A one-dimensional cluster A₂B with contact forces

The real line holds two bosons A of mass 1 and one particle B of mass 2. H = Σpᵢ²/2mᵢ + Σgᵢⱼδ(xᵢ − xⱼ) over three pairs (ħ = 1), where g(AA) = 0 and g(AB) = −1. Is A₂B stable, and where is the bottom E of its spectrum?

Decimal bounds, including those on the margin of stability, are rounded outwards (lower ones down, upper ones up). Percentages come from the printed bounds.

A pair of reduced mass μ has the cusp exp(−κ|x|), with κ = −μg: κ(AA) = 0 × 1/2 = 0 and κ(AB) = 1 × 2/3 = 2/3. So AB is bound at −½ × 2/3 × 1 = −1/3.

Hall–Post: the internal kinetic energy is the sum of the pairs' relative ones with weights (mᵢ + mⱼ)/4, and each weight divides that pair's energy. That gives E ≥ −2 × (1/3)/(3/4) = −8/9 ≥ −0.8889.

Barta: E is at least the least Hψ/ψ of any positive ψ. The product ψ of the three cusps cancels every δ, and decays in each gap at the rate a = Σκ of the pairs spanning it. With vᵢ = −∂ᵢ ln ψ/mᵢ, the two orderings up to reflection have
ordering | a | v | Hψ/ψ = −Σ½mv² | probability
AAB | 2/3, 4/3 | −2/3, −2/3, 2/3 | −2/9 − 2/9 − 4/9 = −8/9 | 1/2
ABA | 2/3, 2/3 | −2/3, 0, 2/3 | −2/9 − 2/9 = −4/9 | 1/2
The least value, in AAB, proves E ≥ −8/9 ≥ −0.8889. The probabilities go as 1/Πa, halved for ABA with no separate mirror image, and averaging gives E ≤ −2/3 ≤ −0.6666.

The v need not be a gradient. Squaring ∂ᵢ + mᵢvᵢ proves E ≥ −max Σ½mv² whenever the separation speeds of two neighbours, before and after their exchange, add up to at least −2g: 0 for AA and 2 for AB. The optimum rounds to this, with v reversed and negated in mirror images.
ordering | v | Σ½mv²
AAB | −0.58, −0.58, 0.59 | 0.6845
ABA | −0.83, 0, 0.83 | 0.6889
In AAB, for instance, AA has 2 × 0 = 0 and AB has 1.17 + 0.83 = 2 with ABA. Hence E ≥ −0.6889.

For an upper bound, let the rate in a gap depend freely on the two groups that it separates: a = 0.72 for A–AB and 1.3 for B–A₂.
ordering | probability | v | Σ½mv² | contacts Σga
AAB | 0.5255 | −0.72, −0.58, 0.65 | 0.8499 | −1.3
ABA | 0.4745 | −0.72, 0, 0.72 | 0.5184 | −0.72 − 0.72 = −1.44
The unrounded entries give E ≤ −0.6738, and sums of 3, 8 and 24 such functions, with identical particles told apart and then symmetrized, give −0.6776, −0.6784 and −0.6785 (0.51 s).

Against E ≤ −0.6785, relative gaps are 31% for Hall–Post, 31% for Barta and 1.1% for the unrounded v, whose bound is −0.6863 (5 ms). Uncertified, the optimum's multipliers (and the trial state) give probability 0.586 (0.552) to AAB and 0.414 (0.448) to ABA, while ⟨δ⟩ is 0.34 (0.37) for AA and 0.69 (0.68) for AB.

Thresholds are −1/3 for A + AB and 0 for B + A₂. So A₂B is stable, by at least 0.3451 and at most 0.3530, against A + AB.